Ground-state conditions that use the Hamiltonian: 8 electrons in 6 orbitals of difluoramine with its N–H bond stretched to 2.15 Å

Difluoramine (F₂HN, SMILES FNF, with its heavy atoms numbered from the left), with its N–H bond stretched from 1.04 to 2.15 Å. Bond lengths in Å: F1–N 1.38. We keep 8 electrons in 6 localized RHF/cc-pVDZ orbitals, and freeze the other 18. Filled in the mean field: 1 = σ(F1–N), 2 = σ(N–H), 3 = p(F1), 4 = sp(N). Empty: 5 = σ*(F1–N), 6 = σ*(N–H).

H = Σ h_pq E_pq + ½ Σ (pq|rs)(E_pq E_rs − δ_qr E_ps), where E_pq = a_p†a_q + b_p†b_q, and a and b annihilate up and down electrons. Our bounds are for this finite model, defined by these rounded integrals, with h_pq = h_qp, (pq|rs) = (qp|rs) = (rs|pq) and all others zero. Repulsion integrals under 12 were replaced by their mean field. All energies are in millihartree.
h11 = −4967, h22 = −3133, h33 = −4145, h44 = −4094, h55 = −3956, h66 = −2846, h12 = −96, h13 = 6, h14 = −235, h15 = −79, h16 = 66, h23 = −201, h24 = −117, h25 = 8, h26 = −849, h34 = 30, h36 = 160, h45 = 221, h46 = −40, h56 = 50
(11|11) = 857, (11|22) = 376, (11|33) = 701, (11|44) = 473, (11|55) = 727, (11|66) = 359, (22|22) = 479, (22|33) = 282, (22|44) = 466, (22|55) = 414, (22|66) = 466, (33|33) = 885, (33|44) = 322, (33|55) = 586, (33|66) = 282, (44|44) = 809, (44|55) = 571, (44|66) = 434, (55|55) = 711, (55|66) = 393, (66|66) = 487
(12|12) = 13, (13|13) = 49, (14|14) = 22, (15|15) = 214, (24|24) = 55, (25|25) = 18, (26|26) = 192, (35|35) = 25, (36|36) = 23, (45|45) = 65, (46|46) = 48, (56|56) = 18
(11|12) = 20, (11|14) = 32, (11|15) = 96, (11|16) = −22, (11|23) = 28, (11|25) = −15, (11|26) = 144, (11|36) = −53, (11|45) = −78, (11|56) = −24, (22|12) = 12, (22|15) = −82, (22|16) = 14, (22|24) = 34, (22|26) = 54, (22|36) = 27, (22|46) = 29, (33|15) = 208, (33|16) = −28, (33|26) = 74, (33|36) = −103, (33|45) = −61, (33|56) = −25, (44|15) = −142, (44|23) = 28, (44|24) = −19, (44|25) = 17, (44|26) = 204, (44|36) = 13, (44|45) = 35, (44|46) = −18, (44|56) = 21, (55|12) = 16, (55|14) = 22, (55|16) = −16, (55|23) = 27, (55|26) = 174, (55|36) = −34, (55|45) = −43, (66|15) = −68, (66|16) = 13, (66|24) = 22, (66|36) = 29, (66|46) = 23
(12|25) = −13, (12|26) = 15, (12|56) = −13, (13|35) = 29, (13|56) = −12, (14|15) = −21, (14|45) = −33, (15|16) = −17, (15|26) = −59, (15|36) = −47, (15|45) = −13, (15|56) = −15, (23|26) = 29, (24|45) = 12, (24|46) = 50, (25|56) = 17, (26|36) = −13, (45|46) = 13

We want to raise a lower bound on the energy E of the lowest singlet by using that it is an eigenstate, and not just any state. The variational 2-RDM (two-electron reduced density matrix) lower bound, or bootstrap, is a semidefinite program. Its unknowns are the one- and two-body moments (expectation values), and it minimizes ⟨H⟩ under conditions that the true state meets. The moments that it finds, the minimizer, need not be those of any state. They can be taken real, and averaged over spin rotations. They obey the sum rules ⟨N⟩ = 8, ⟨E_pq N⟩ = 8⟨E_pq⟩ and ⟨S²⟩ = 0, with ⟨b_p†a_q S₊⟩ = 0 since S₊ = Σ a_p†b_p annihilates a singlet. The usual conditions are ⟨O†O⟩ ≥ 0 for every O that removes two electrons (the P condition), adds two (Q) or moves one (G), and each splits into a singlet and a triplet block by the spin of O. We first tried the removal, attachment and spin-flip conditions below on top of P, Q and G, with thresholds just under the exact ones, but together they closed under 1% of the gap. So, to give them more to do, we start with Q alone. At each step we try further conditions, going on to larger ones, up to a limit, if none gains much. We shortlist them by their results, and from that list keep the cheapest that gains at least two thirds as much as the best.

For orbital 1, say, α1 = a1†a1, β1 = b1†b1, α1′ = 1 − α1, n1 = E11, m1 = 2 − n1, S1 is its spin, and z1, s1 and d1 project on zero, single and double occupation. A configuration lists the number of electrons in each orbital. The upper bound comes from a trial state, here the lowest singlet eigenvector, at −19578.045. Its main configurations, with their weights rounded down, are 222200 78.0%, 202202 16.3%, 211202 1.3%, 022220 0.97%, 212102 0.71%, 212201 0.55%. Numbers are computed in floating point unless they are called proved. Proved bounds are rounded outwards. Unproved energies and gains can be off by 1 in their last digit, as we round them so that they add up. Working uses the printed numbers, an expectation value given without working uses the unrounded moments, and a 0 may be a small number rounded.

If O takes the state into sectors whose energies are all at least E + Δ, then ⟨O†[H, O]⟩ ≥ Δ⟨O†O⟩. With O a combination of single annihilators (removal) or creators (attachment), this is a matrix condition on the two-body moments, as in the extended Koopmans theorem. For spin flips, O is a combination of the a_p†b_q, and we add the same inequality for O†, which cancels the three-body terms.

We need proved thresholds Δ. The trial state proves E ≤ −19578.044, and P, Q and G prove these bounds on the neighbouring sectors, all rounded outwards.
Removing an electron gives a doublet, at least −19126.039. So removal energies are at least −19126.039 − (−19578.044) ≥ 452.
Adding an electron gives a doublet, at least −19515.560. So attachment energies are at least −19515.560 − (−19578.044) ≥ 62.
Flipping a spin gives a triplet, at least −19545.751. So spin-flip energies are at least −19545.751 − (−19578.044) ≥ 32.

Step 1. Q alone gives −20106.275, which leaves a gap of 528.230. We show a few of the moments, rounded, in units of 10⁻³. We mostly pick ones that differ a lot from the trial state's, or that a test below depends on.
moment | meaning | trial state | minimizer
d5 | σ*(F1–N) doubly occupied | 16 | −980
m1 | holes in σ(F1–N) | 34 | 16
n5n6 | electrons in σ*(F1–N) times electrons in σ*(N–H) | 21 | 1496
S5·S6 | spin correlation of σ*(F1–N) and σ*(N–H) | −1 | −1101
E62 | an electron from σ(N–H) to σ*(N–H) | −42 | 844
E62n6 | an electron from σ(N–H) to σ*(N–H), times electrons in σ*(N–H) | 55 | 844
E51E62 | electrons from σ(F1–N) to σ*(F1–N) and from σ(N–H) to σ*(N–H) | 74 | 399
Against the trial state, the minimizer changes the terms of H that move no electrons by −350.50. Among the others, it saves most on moving an electron from σ(N–H) to σ*(N–H) (−316.03).

The largest Δ at which each condition holds in the trial state is 487 for removal, 68 for attachment and 38 for spin flips, and in the minimizer 212, 172 and −9. That leaves out the eigenvectors of the right-hand side's matrix with eigenvalues under 0.0001.

At each step we search separately for broken removal, attachment and spin-flip inequalities, and reserve up to two numbered tests for them in this step, and up to one in each later step, even if other kinds of test promise more. To find the other numbered tests, we scan thousands of simple inequalities at the minimizer, and pick a few that it breaks, favouring short ones with a large estimated gain. For contrast, we sometimes add one that it meets.

(1) This tests the energy of removing an electron from σ(N–H) and σ*(N–H), with O = b2 + b6. We write out the commutator's largest terms, with the moments as plain numbers, and add the others last.
⟨O†[H, O]⟩ = ⟨−668.5 E62n6 − 577.5 E62n5 + 475 − 274.75 n5n6 + 383.5 m2n6 − 487 d6 − 356 n6 + …⟩ = −668.5(0.8437) − 577.5(−0.835) + 475 − 274.75(1.4964) + 383.5(0.9886) − 487(−0.4733) − 356(0.5262) + 72.79 ≈ 477.15
⟨O†O⟩ = ⟨1 − ½ m2 + ½ n6 + E62⟩ = 1.8595
With Δ = 452, ⟨O†[H, O]⟩ − Δ⟨O†O⟩ = 477.15 − 452(1.8595) ≈ −363.34, which is impossible. The trial state gives 173.42. Mixing in 363.34/536.76 ≈ 68% of the trial state would repair it, so alone it can close at most that much of the gap.

(2) This tests the energy of flipping a spin in σ(F1–N) and σ*(F1–N), with O = a1†b1 + 3 a5†b5.
⟨[O†, [H, O]]⟩ = ⟨432 S5·S6 − 408 E52E65 − 204 E62n5 + 432 S2·S5 + 236 E51E62 − 380 E51m2 + 387 E54n5 + …⟩ = 432(−1.1008) − 408(−0.8439) − 204(−0.835) + 432(−0.3613) + 236(0.3994) − 380(0.2287) + 387(0.093) + 73.31 ≈ −0.32
⟨O†O + OO†⟩ = ⟨m1 + 9 n5 − 2 z1 − 18 d5 + 8 S1·S5⟩ = 17.8187
With Δ = 32, ⟨[O†, [H, O]]⟩ − Δ⟨O†O + OO†⟩ = −0.32 − 32(17.8187) ≈ −570.52, which is impossible. The trial state gives 39.87.

(3) X = n5 − m1, the electrons in σ(F1–N) and σ*(F1–N) less 2, takes integer values, so X² ≥ X.
⟨X⟩ = ⟨n5 − m1⟩ = 20 − 16 = 4
⟨X²⟩ = ⟨m1 + n5 + 2 z1 + 2 d5 − 2 m1n5⟩ = 16 + 20 + 2(0) + 2(−980) − 2(23) = −1970
⟨½X(X − 1)⟩ = ½(−1970) − ½(4) = −987, which is impossible. The trial state gives 2.9.

Erdahl's T1 condition is ⟨O†O + OO†⟩ ≥ 0 for any sum O of products of three annihilators. The three-body terms cancel. Three sets in braces give the orbitals for each of O's three factors. Doublet or quartet limits O to that spin.
A condition's cost is its number of Lagrange multipliers: one for an equation or inequality, and r(r + 1)/2 for each spin block with r rows, which makes 2034 for P, Q and G. Its least eigenvalue is that of its matrix at the current minimizer, in the moments' units, with a row for each distinct product of operators. Its gain is the rise in the bound when we add it and solve again.
To search for good orbitals for a type of condition, we estimate the gains of many choices, solve with up to three of the most promising, and list the best. Other candidates may just take the orbitals of a numbered test. In all we solve with 14 conditions, and list 12. From a long list like this one we also drop some at random, but never the best of all.
condition | cost | least eigenvalue | gain
(1) alone | 1 | – | 127.650
(3) alone | 1 | – | 289.279
(2) alone | 1 | – | 118.642
(3) for every choice of orbitals | 15 | – | 295.672
removal energies ≥ 452 | 21 | – | 197.108
attachment energies ≥ 62 | 21 | – | 0.000
doublet T1 on {5,6}{5,6}{2,3,6} | 55 | −985 | 318.997
triplet P | 120 | 0.01 | 0.000
singlet P | 231 | −989 | 427.711
triplet G | 666 | −995 | 438.011
singlet G | 666 | −1989 | 520.690
spin-flip energies ≥ 32 | 666 | – | 274.285
We keep singlet P, and the gap falls to 100.519.

Step 2.
moment | meaning | trial state | minimizer
m2n5 | holes in σ(N–H) times electrons in σ*(F1–N) | 16 | 164
m3n5 | holes in p(F1) times electrons in σ*(F1–N) | 6 | 133
n5n6 | electrons in σ*(F1–N) times electrons in σ*(N–H) | 21 | 302
S3·S6 | spin correlation of p(F1) and σ*(N–H) | −4 | −81
E51E62 | electrons from σ(F1–N) to σ*(F1–N) and from σ(N–H) to σ*(N–H) | 74 | 650
With K = n5 + n6 electrons excited, ⟨K(K − 1)⟩/⟨K⟩ would be 1 for double excitations alone. It is 1.04 in the trial state and 1.72 in the minimizer, whose excitations come in larger bunches.

(4) X = α2′ + α3′ + β3′ − β5 takes integer values, so X(X − 1) ≥ 0.
⟨½X(X − 1)⟩ = ⟨β5 + α2′α3′ + α2′β3′ − α2′β5 + α3′β3′ − α3′β5 − β3′β5⟩ = 75 + 0 + 2 − 43 + 10 − 34 − 33 = −23, which is impossible. The trial state gives 20.6.

T2 is like T1, but for products of a creator followed by two annihilators.
(5) This tests the amplitude for moving two electrons from σ(F1–N) and σ(N–H) to σ*(F1–N) and σ*(N–H) with the T2 operators u = b1†a1b5, v = a6†a1a2 and w = b6†a1b2, writing (u,v) for ⟨u†v + vu†⟩.
(u,u) = ⟨α1β1′β5 + α1′β1β5′⟩ = ⟨α1′ − α1′β1′ − α1′β5 + β1′β5⟩ = 58 − 53 − 57 + 57 = 5
(v,v) = ⟨α1α2α6′ + α1′α2′α6⟩ = ⟨1 − α1′ − α2′ − α6 + α1′α2′ + α1′α6 + α2′α6⟩ = 1000 − 58 − 165 − 237 + 37 + 54 + 164 = 795
(w,w) = ⟨α1β2β6′ + α1′β2′β6⟩ = ⟨1 − α1′ − β2′ − β6 + α1′β2′ + α1′β6 + β2′β6⟩ = 1000 − 58 − 165 − 237 + 33 + 53 + 164 = 790
(u,v) = ⟨a6†b5†b1a2⟩ = 158
(u,w) = ⟨b5†b6†b2b1⟩ = 167
(v,w) = ⟨a2†b6†b2a6⟩ = 4
For O = 7u − v − w, (O,O) = 49(5) + 795 + 790 − 14(158) − 14(167) + 2(4) = −2712, which is impossible. The trial state gives 1429. So alone it can close at most 2712/4141 ≈ 65% of the gap.

The stability condition is ⟨[O†, [H, O]]⟩ ≥ 0 for every combination O of the E_pq, which keeps N and S and so can't lower the energy.
We solve with 15 conditions, and list 12.
condition | cost | least eigenvalue | gain
(5) alone | 1 | – | 12.351
(5) with any coefficients | 6 | −57 | 12.531
attachment energies ≥ 62 | 21 | – | 0.000
removal energies ≥ 452 | 21 | – | 0.260
doublet T1 on {1,5}{2,6}{2,6} | 36 | −124 | 20.460
T1 on {5}{1,5}{2,3,6} | 51 | −77 | 21.200
(4) for every choice of orbitals | 60 | – | 1.619
triplet P | 120 | 6.3 | 0.000
stability condition | 666 | – | 0.000
triplet G | 666 | −30 | 10.893
singlet G | 666 | −314 | 96.025
spin-flip energies ≥ 32 | 666 | – | 0.000
The last addition has cut the gain of removal energies ≥ 452 from 197.108 to 0.260. We keep singlet G, and the gap falls to 4.494.

Step 3. The unit is now 10⁻⁴.
moment | meaning | trial state | minimizer
d5 | σ*(F1–N) doubly occupied | 161 | 200
n5n6 | electrons in σ*(F1–N) times electrons in σ*(N–H) | 213 | 372
S1·S5 | spin correlation of σ(F1–N) and σ*(F1–N) | −44 | −63
S2·S5 | spin correlation of σ(N–H) and σ*(F1–N) | 2 | 36
E51² | a pair from σ(F1–N) to σ*(F1–N) | −2190 | −2330

(6) W = 2 S1·S5 + S3·S5 vanishes unless σ*(F1–N) has an unpaired electron. If only orbital 1 has one too, W ≥ −3/2, and if only 3 has, W ≥ −¾. If both have, W is ¾ in the quartet and −¾ ± ½√3 in the doublets. So, rounding down, W ≥ −(13/8) s5.
⟨(13/8) s5 + 2 S1·S5 + S3·S5⟩ = (13/8)(33) + 2(−63) + (−6) ≈ −78, which is impossible. The trial state gives 25.4. So alone it can close at most 78/103.4 ≈ 75% of the gap.

(7) This tests the spins and occupations of σ(F1–N) and σ*(F1–N) with the G operators u = b5†a5, v = b1†a1 and w = b1†a4.
⟨u†u⟩ = ⟨α5β5′⟩ = ⟨α5 − α5β5⟩ = 216 − 200 = 16
⟨v†v⟩ = ⟨α1β1′⟩ = ⟨β1′ − α1′β1′⟩ = 181 − 147 = 34
⟨w†w⟩ = ⟨β1′α4⟩ = ⟨β1′ − β1′α4′⟩ = 181 − 15 = 166
⟨u†v⟩ = ⟨−a1†b5†b1a5⟩ = −42
⟨u†w⟩ = ⟨−a4†b5†b1a5⟩ = 7
⟨v†w⟩ = ⟨a4†a1β1′⟩ = 35
For O = 5u + 4v − w, ⟨O†O⟩ = 25(16) + 16(34) + 166 + 40(−42) − 10(7) − 8(35) = −920, which is impossible. The trial state gives 237. So alone it can close at most 920/1157 ≈ 80% of the gap.

We solve with 12 conditions, and list 9.
condition | cost | least eigenvalue | gain
(7) alone | 1 | – | 0.211
(6) alone | 1 | – | 0.231
T1 on {1}{5}{1,2,6} | 18 | −37 | 0.096
removal energies ≥ 452 | 21 | – | 0.000
attachment energies ≥ 62 | 21 | – | 0.000
doublet T1 on {5}{2,6}{1,4,5} | 55 | −67 | 0.518
triplet P | 120 | 19 | 0.000
triplet G | 666 | −113 | 1.298
spin-flip energies ≥ 32 | 666 | – | 0.000
We keep triplet G, and the gap falls to 3.196.

Step 4.
moment | meaning | trial state | minimizer
d5 | σ*(F1–N) doubly occupied | 161 | 183
n5n6 | electrons in σ*(F1–N) times electrons in σ*(N–H) | 213 | 323
S2·S5 | spin correlation of σ(N–H) and σ*(F1–N) | 2 | 15
E12E65 | electrons from σ(N–H) to σ(F1–N) and from σ*(F1–N) to σ*(N–H) | 247 | 607
E61E52 | electrons from σ(F1–N) to σ*(N–H) and from σ(N–H) to σ*(F1–N) | −168 | 279
Against the trial state, the minimizer changes the terms of H that move no electrons by +5.19. Among the others, it saves most on moving two electrons from σ(F1–N) and σ(N–H) to σ*(F1–N) and σ*(N–H) (−1.90), then a pair from sp(N) to σ*(F1–N) (−1.33), then a pair from σ(F1–N) to σ*(F1–N) (−1.15).

(8) This tests the amplitude for moving two electrons from σ(N–H) and σ*(F1–N) to σ(F1–N) and σ*(N–H) with the T2 operators u = b5†a1a5 and v = b6†a2a5.
(u,u) = ⟨α1α5β5′ + α1′α5′β5⟩ = ⟨α5 − α1′α5 + α1′β5 − α5β5⟩ = 214 − 179 + 149 − 183 = 1
(v,v) = ⟨α2α5β6′ + α2′α5′β6⟩ = ⟨α5 − α2′α5 + α2′β6 − α5β6⟩ = 214 − 44 + 1787 − 83 = 1874
(u,v) = ⟨−a1†b6†b5a2⟩ = −141
For O = 15u + v, (O,O) = 225(1) + 1874 + 30(−141) = −2131, which is impossible. The trial state gives 1992. So alone it can close at most 2131/4123 ≈ 52% of the gap.

Braces limit O to some orbitals.
We solve with 46 conditions, and list 12.
condition | cost | least eigenvalue | gain
(8) alone | 1 | – | 0.062
attachment energies ≥ 62 | 21 | – | 0.000
removal energies ≥ 452 | 21 | – | 0.000
T2 on {5,6}†{5}{1,2} | 46 | −11 | 0.077
doublet T1 on {5}{2,6}{1,4,5} | 55 | −10 | 0.028
triplet P | 120 | 18 | 0.000
T1 on {1,4}{1,5,6}{1,2,4,5} | 423 | −23 | 0.170
spin-flip energies ≥ 32 | 666 | – | 0.000
quartet T2 on {1,4,5,6}†{1,2,5,6}{2,4,5,6} | 820 | −29 | 0.697
T1 on {1,2,4,5,6} | 875 | −27 | 0.348
T2 on {1,2,5,6}†{1,5,6}{1,2,5,6} | 2130 | −51 | 0.347
all of T1 | 2695 | −36 | 1.129
We keep all of T1, and the gap falls to 2.067.

Step 5. The unit is now 10⁻⁵.
moment | meaning | trial state | minimizer
d5 | σ*(F1–N) doubly occupied | 1610 | 1779
m3m4 | holes in p(F1) times holes in sp(N) | 92 | 559
S3·S6 | spin correlation of p(F1) and σ*(N–H) | −379 | −529
E12E65 | electrons from σ(N–H) to σ(F1–N) and from σ*(F1–N) to σ*(N–H) | 2472 | 4229
E61E52 | electrons from σ(F1–N) to σ*(N–H) and from σ(N–H) to σ*(F1–N) | −1676 | 256

(9) The spin of σ(F1–N) can couple to σ*(F1–N) only while that holds one electron, and S1·S5 is −¾ in a singlet and ¼ in a triplet. So S1·S5 ≥ −¾ s5.
⟨¾ s5 + S1·S5⟩ = ¾(678) + (−472) = 36.5, so it holds. The trial state gives 79.

(10) This tests the amplitude for moving two electrons from σ(N–H) and σ*(F1–N) to σ(F1–N) and σ*(N–H) with the T2 operators u = b5†a1a5, v = b4†a1a5, w = b1†a1a4 and x = b6†a2a5.
(u,u) = ⟨α1α5β5′ + α1′α5′β5⟩ = ⟨α5 − α1′α5 + α1′β5 − α5β5⟩ = 24
(v,v) = ⟨α1β4′α5 + α1′β4α5′⟩ = ⟨α1′ − α1′β4′ − α1′α5 + β4′α5⟩ = 324
(w,w) = ⟨α1β1′α4 + α1′β1α4′⟩ = ⟨β1′ − α1′β1′ + α1′α4′ − β1′α4′⟩ = 398
(x,x) = ⟨α2α5β6′ + α2′α5′β6⟩ = ⟨α5 − α2′α5 + α2′β6 − α5β6⟩ = 18968
(u,v) = ⟨b5†b4α1′ − b5†b4α5⟩ = −56
(u,w) = ⟨−a4†b5†b1a5⟩ = 66
(u,x) = ⟨−a1†b6†b5a2⟩ = −837
(v,w) = ⟨−a5†b1†b4a4⟩ = 21
(v,x) = ⟨−a1†b6†b4a2⟩ = −149
(w,x) = 0
For O = 20u + 4v − 3w + x, (O,O) = 400(24) + 16(324) + 9(398) + 18968 + 160(−56) − 120(66) + 40(−837) − 24(21) + 8(−149) − 6(0) = −14722, which is impossible. The trial state gives 19646.

T2′ extends T2 by letting each of its two squares add its own single annihilators, on any of the same orbitals, to O. We can ask that a few orbitals have a positive reduced density matrix, with only the electron numbers and spins that the other orbitals can complete. Its higher moments are new unknowns, shared with any other condition on those orbitals. A density matrix has a row for each allowed state. Higher moments are chosen to make the least eigenvalue as large as possible, even where kept conditions share them.
We solve with 10 conditions, and list 9.
condition | cost | least eigenvalue | gain
(9) alone | 1 | – | 0.000
removal energies ≥ 452 | 21 | – | 0.000
attachment energies ≥ 62 | 21 | – | 0.000
triplet P | 120 | 230 | 0.000
T2 on {1,4,5,6}†{1,2}{4,5} | 664 | −51 | 0.088
spin-flip energies ≥ 32 | 666 | – | 0.000
density matrices of {1,2,4,5} and {1,4,5,6} | 1014 | −5.8 | 0.615
T2′ on {1,3,4,5,6}†{5,6}{1,2,5,6} | 2953 | −88 | 0.342
T2 on {1,2,3,4,5,6}†{1,4,5,6}{2,3,5,6} | 17277 | −208 | 1.215
We keep T2 on {1,2,3,4,5,6}†{1,4,5,6}{2,3,5,6}, and the gap falls to 0.852.

How much does the threshold matter? The least spin-flip energy, from the sectors' lowest eigenvalues, is 36.9. We impose the spin-flip condition with several thresholds, valid or not.
Δ | bound at the start | with our other additions
−18 | −20106.275 | −19578.897
32 | −19831.990 | −19578.897
42 | −19797.691 | −19578.438
87 | −19686.575 | over 100 above the trial state
137 | over 100 above the trial state | over 100 above the trial state
From Δ = 87 on, a result lies above the trial state's −19578.045. So a threshold that is only guessed can give a false bound.

Our five additions cost 21535. Leaving out each addition in turn would lose 0.000, 2.443, 0.000, 0.128 and 1.215. So triplet G, for one, could now be dropped. For comparison, P, Q and G leave 3.196 alone, or 0.125 with all of T2′.

For the conditions that we kept, the Lagrange multipliers write H as a constant plus terms with nonnegative expectation values (a sum-of-squares certificate, too long to print). Rounding them and the trial state, checking in exact arithmetic and rounding the result outwards proves −19578.898 ≤ E ≤ −19578.044.
Evaluating the certificate in the trial state shows where the remaining gap is, rounded so as to add up: 0.143 in Q, 0.314 in singlet G, 0.049 in all of T1 and 0.346 in T2 on {1,2,3,4,5,6}†{1,4,5,6}{2,3,5,6}. The other conditions have under 0.001 each.